An acceptor in a spherical valence band

The Luttinger parameters are γ₁ = 1 and γ₂ = γ₃ = 0.3. With spin-3/2 matrices J, in effective atomic units, H = 0.875p² − 0.3(p·J)² − 1/r. Enclose E, the second level with total angular momentum F = 5/2 and odd parity, in the 3D continuum.

Bounds are rounded outwards (lower ones down, upper ones up), and each ε up to which W ≥ 0 is proved is rounded down. Gaps and percentages come from the printed numbers.

The bands' inverse masses are 0.4 and 1.6. The kinetic energy is ½p·Gp for a 12×12 matrix G, whose symmetric choice has eigenvalues −0.2 (×4), 1.3 (×6) and 2.5 (×2). The momenta commute, so 0.6iε_abc J_c can be added to G_ab for free, which makes them 0.4 (×10) and 4 (×2).

The kinetic energy is at least 0.2p², and the sector's second Coulomb level has n = 3, so E ≥ −1/(2·0.4·3²) ≥ −0.13889.

To prove E ≥ ε, show that H − ε has at most one negative eigenvalue. For a share t of the kinetic energy, write H − ε = [t(p² + λ²)/2 − 1/r] + W. The bracket is diagonal in the Sturmians, which are Coulomb functions with the common exponent λ and ⟨1/r⟩ = 1. Its entries are tλn − 1, with n = radial nodes + ℓ + 1, so only the first few are negative. W is a sum of squares ‖Xψ‖². Projecting each Xψ on a few Sturmians can only lower it, and leaves a finite matrix (Bazley–Fox).

Take t = 0.39, λ = 0.71 and ε = −0.0983, so that W = ½p·(G − 0.39)p + 0.0000005. Drop the last term, which is positive. Let c₁ to c₈ be ψ's coefficients on (nℓ) = 2p, 3p, 4p, 4f, 5p, 5f, 6p, 6f. The bracket is nonnegative on all others, and on these it gives
  −0.4462c₁² − 0.1693c₂² + 0.1076c₃² + 0.1076c₄² + 0.3845c₅² + 0.3845c₆² + 0.6614c₇² + 0.6614c₈².
Projected on n ≤ 5, the term in p·(G − t)p adds
  0.5091(c₁ + 0.4548c₂ − 0.1145c₃ + 1.132c₄ − 0.2023c₅ + 0.5001c₆ − 0.1071c₇ + 0.2122c₈)²
  + 0.5893(c₂ + 0.4437c₃ − 0.07797c₄ − 0.4449c₅ + 1.100c₆ − 0.2354c₇ + 0.4665c₈)²
  + 0.5454(c₃ − 0.1757c₄ + 0.005152c₅ − 0.001358c₆ − 0.5306c₇ + 1.052c₈)²
  + 0.02273(c₄ + 0.2399c₆ − 0.05356c₈)²
  + 0.006609(c₅ − 0.2636c₆ + (2√7/7)c₇ − 0.5592c₈)²
  + 0.01797(c₆ + (√2/3)c₈)²
  + 0.001775(c₇)²
  + 0.01349(c₈)².
The sum has the diagonal 0.0629, 0.525, 0.776, 0.803, 0.529, 1.24, 0.859, 1.44. Eliminating c₈ down to c₁ gives the pivots 1.44, 0.757, 1.14, 0.433, 0.749, 0.360, 0.016, −0.383. With only one negative pivot, E ≥ −0.0983.

Now every square is projected on n ≤ N + 1. The upper bound is Rayleigh–Ritz's on n ≤ N, with its own λ, and both are checked in interval arithmetic.
N | functions | λ | t | lower | upper | gap/binding | seconds, given λ
3 | 2 | 0.7 | 0.392 | −0.0964 | −0.049 | 0.52 | 0.04
4 | 4 | 0.7 | 0.39 | −0.0959 | −0.062 | 0.37 | 0.04
6 | 8 | 0.7 | 0.37 | −0.09205 | −0.0902 | 0.020 | 0.05
8 | 12 | 0.7 | 0.37 | −0.09148 | −0.09115 | 0.0036 | 0.05
11 | 18 | 1 | 0.18 | −0.091322 | −0.091284 | 4.2e-4 | 0.05
15 | 26 | 1.2 | 0.12 | −0.0912993 | −0.09129412 | 5.7e-5 | 0.06
21 | 38 | 1.2 | 0.12 | −0.09129560 | −0.09129493 | 7.3e-6 | 0.06
29 | 54 | 1.5 | 0.081 | −0.091295049 | −0.091294993 | 6.1e-7 | 0.07
The binding energy obeys 0.091294993 ≤ −E ≤ 0.091295049, and relative gaps use its lower end. The earlier lower bounds fall short of the best upper one by 52% (heaviest mass) and 7.7% (the worked projection).

At N = 15 and λ = 1.2, a small t leaves more Sturmians with tλn < 1, and a large t makes W ≥ 0 fail sooner:
t | 1/(tλ) | W ≥ 0 is proved up to ε = | lower
0.01 | 83.3 | −0.00720 | none found
0.03 | 27.8 | −0.02160 | none found
0.07 | 11.9 | −0.05040 | −0.0913013
0.12 | 6.94 | −0.08640 | −0.0912993
0.23 | 3.62 | −0.16560 | −0.1657

The best Ritz function's moments (uncertified) are ⟨1/r⟩ ≈ 0.183, ⟨r⟩ ≈ 7.49 and ⟨p²⟩ ≈ 0.408. The weights of ℓ = 1 and 3 are 0.7452 and 0.2548.

Other levels, bounded the same way:
sector | level | lower | upper | level − E ≥ | ≤
F = 3/2, even | 1 | −0.751483 | −0.751458 | −0.660189 | −0.660162
F = 3/2, odd | 1 | −0.290022 | −0.290007 | −0.198728 | −0.198711
F = 5/2, even | 1 | −0.126697 | −0.126695 | −0.035403 | −0.035399
F = 5/2, odd | 1 | −0.182937 | −0.182919 | −0.091643 | −0.091623

Varying a factor on γ₂ and γ₃:
factor | binding at least | at most
0.3 | 0.056585 | 0.056586
0.6 | 0.064217 | 0.064218
0.9 | 0.081558 | 0.081559
1 | 0.091294 | 0.091296